Weighted clusters for the spin-1/2 Heisenberg model on the frustrated bilayer square lattice, J = (0.5, 0.5, 1)

Spins 1/2 sit on the infinite frustrated bilayer square lattice. Its 2D cell has two sites (A1, A2), and A1(1,0) is A1 shifted by (1,0) cells. Each cell's nine bonds form three symmetry classes:
class 1, J₁ = 0.5: A1–A1(1,0), A1–A1(0,1), A2–A2(1,0), A2–A2(0,1) (in a layer, making separate nets)
class 2, J₂ = 0.5: A1–A2 (rungs, making dimers)
class 3, J₃ = 1: A1–A2(1,0), A1–A2(−1,0), A1–A2(0,1), A1–A2(0,−1) (diagonals between the layers, making separate nets)
H = Σ J Sᵢ·Sⱼ counts each bond once, with ħ = 1. Bound the ground-state energy per site, e.

Bounds are rounded outwards (lower ones down, upper ones up), and a tiny safety margin can shift even round values. Gaps and percentages come from the printed numbers.

Let c₁, c₂, c₃ be the means of ⟨S·S⟩ over each class. Then e = c₁ + 0.25 c₂ + 2c₃. Adding angular momenta shows 4c₃ ≥ −3/2 on a four-arm star (A1, A2(1,0), A2(−1,0), A2(0,1), A2(0,−1)), 4c₁ + 4c₃ ≥ −5/2 on an eight-arm star and c₁ + c₂ + c₃ ≥ −3/4 on a triangle (A1, A2, A2(1,0)). Multiplying by 0.25, 0.1875 and 0.25 and summing gives e ≥ −1.0313.

Any state bounds e from above. These repeat a unit along the given cell vectors, perhaps with commuting or disjoint gates on top, so that interval arithmetic can evaluate them on the infinite lattice.
optimized unit | repeated by | e ≤
four unentangled spins | (1,1) (1,−1) | −0.6875 + 10⁻⁶
four spins with 18 commuting gates exp(−iθSᶻSᶻ), one a bond, in local axes | (1,1) (1,−1) | −0.8031
one 16-site cluster | (2,2) (2,−2) | −0.7690
one 16-site cluster joined by four 4-site gates | (2,2) (2,−2) | −0.8111

For Anderson's cluster bound, spread one cell's total couplings, 2 for c₁, 0.5 for c₂ and 4 for c₃, over the matching terms in a cluster, to make an operator W. Averaged over its symmetry copies, ⟨W⟩ = 2e in the ground state, so e ≥ λ/2 for its lowest eigenvalue λ. The weights can be tuned, and other terms added with weights that cancel over equivalent places, since neither changes that average. These are six of 50 clusters tried with tuned weights, each the best trade-off of bound and simplicity in its size range, except III, picked as a weaker contrast:
I, a square with one of its 20 neighbours: A1, A1(1,0), A1(1,1), A2(0,1), A2(1,0)
II, A1 with seven of its nine neighbours: A1, A1(−1,0), A2, A2(−1,0), A1(1,0), A2(1,0), A1(0,1), A1(0,−1)
III, a class-1 square with four of its 20 neighbours: A1, A1(1,0), A1(1,1), A1(0,1), A2, A2(1,0), A2(0,1), A2(1,1)
IV, a class-2 bond with its eight neighbours: A1, A2, A1(1,0), A1(−1,0), A1(0,1), A1(0,−1), A2(1,0), A2(−1,0), A2(0,1), A2(0,−1)
V, A1 with eight of its nine neighbours and four further sites: A1, A1(1,0), A1(−1,0), A1(0,1), A1(0,−1), A2(1,0), A2(−1,0), A2(0,1), A2(0,−1), A1(1,1), A1(1,−1), A1(−1,1), A1(−1,−1)
VI, a tetrahedron with its twelve neighbours: A1, A2, A1(1,0), A2(1,0), A1(−1,0), A2(−1,0), A1(2,0), A2(2,0), A1(0,1), A1(0,−1), A2(0,1), A2(0,−1), A1(1,1), A1(1,−1), A2(1,1), A2(1,−1)

The table has certified lower bounds on e, with the number of free weights in brackets. The gap is from a row's best bound to the best trial state's energy, relative to that energy's magnitude, 0.8111.
cluster | sites | bonds by class | equal weights | tuned weights | added pair terms | added four-site terms | gap | seconds
I | 5 | 2+1+4 | −1.1876 | −1.1876 (1) | −1.1876 (2) | none free | 46% | <0.1
II | 8 | 6+3+6 | −0.9685 | −0.9376 (5) | −0.9376 (7) | −0.9376 (26) | 16% | 0.3
III | 8 | 8+4+8 | −1.1071 | none free | none free | none free | 36% | 0.1
IV | 10 | 8+5+8 | −0.8990 | −0.8923 (1) | none free | none free | 10% | 0.7
V | 13 | 12+4+12 | −0.9827 | −0.8944 (2) | −0.8928 (6) | −0.8927 (42) | 10% | 4
VI | 16 | 18+8+18 | −0.9462 | −0.8920 (8) | −0.8919 (14) | not run | 10% | 11
On VI, tuned weights close 40% of the gap from −0.9462 and added pair terms 0.074%.

Number the sites of IV from 1 to 10. Each row's terms share its weight evenly.
for | terms | equal weight | mean in a ground state of that W | tuned weight
c₁ | 1–3, 1–4, 1–5, 1–6, 2–7, 2–8, 2–9, 2–10 | 2 | −0.256 | 2
c₂ | 1–2 | 0.1 | 0.222 | −0.8
c₂ | 3–7, 4–8, 5–9, 6–10 | 0.4 | 0.243 | 1.3
c₃ | 1–7, 1–8, 1–9, 1–10, 2–3, 2–4, 2–5, 2–6 | 4 | −0.351 | 4
Equal weights let c₂ be 0.222 on 1–2 but 0.243 on the equivalent 3–7. Tuning gives these two terms the weights −0.80 and 0.33, and both means become 0.234 in a mixture of the tuned W's lowest states. For total Sᶻ = 1, 2, 3, 4, 5, W's lowest levels are −1.7844, −1.7844, −1.7844, −0.2500, 1.6250, and no other sector goes below the least of them. With these rounded weights, interval Cholesky factorization proves W ≥ −1.7845, so e ≥ −0.8923.

The best lower bound is the table's entry for VI with added pair terms, whose certificate isn't printed. So −0.8919 ≤ e ≤ −0.8111, which is 0.1236 to 0.2044 below the unentangled state's −0.6875. Diagonalizing 20 sites with periods (3,−1) (1,3) gives an uncertified −0.8749.
uncertified mean | optimum of cluster VI | best trial state | difference × coefficient in e
c₁ | −0.2695 | −0.2334 | 0.0361
c₂ | 0.2350 | 0.2239 | −0.0028
c₃ | −0.3406 | −0.3169 | 0.0474
The last column adds up to 0.0807, which differs from cluster VI's gap of 0.0808 owing to rounding.

Retuning cluster IV, without added terms, at other values of J₁ gives these bounds, beside its uncertified means:
J₁ | e ≥ | c₁ | c₂ | c₃
−0.1 | −0.8444 | 0.25 | −0.30 | −0.36
0.1 | −0.7541 | 0.07 | −0.10 | −0.37
0.3 | −0.7956 | −0.20 | 0.19 | −0.36
0.7 | −1.0051 | −0.29 | 0.25 | −0.33
0.9 | −1.1255 | −0.31 | 0.25 | −0.32
1.3 | −1.3786 | −0.32 | 0.25 | −0.30
Used as a trial state at another J₁, the original ground state has energy e + (2c₁)(J₁ − 0.5), which can't be below that row's bound. Since e ≤ −0.8111, J₁ = 1.3 gives c₁ ≥ (−1.3786 + 0.8111)/1.6 ≥ −0.355 and J₁ = 0.1 gives c₁ ≤ (−0.7541 + 0.8111)/(−0.8) ≤ −0.071.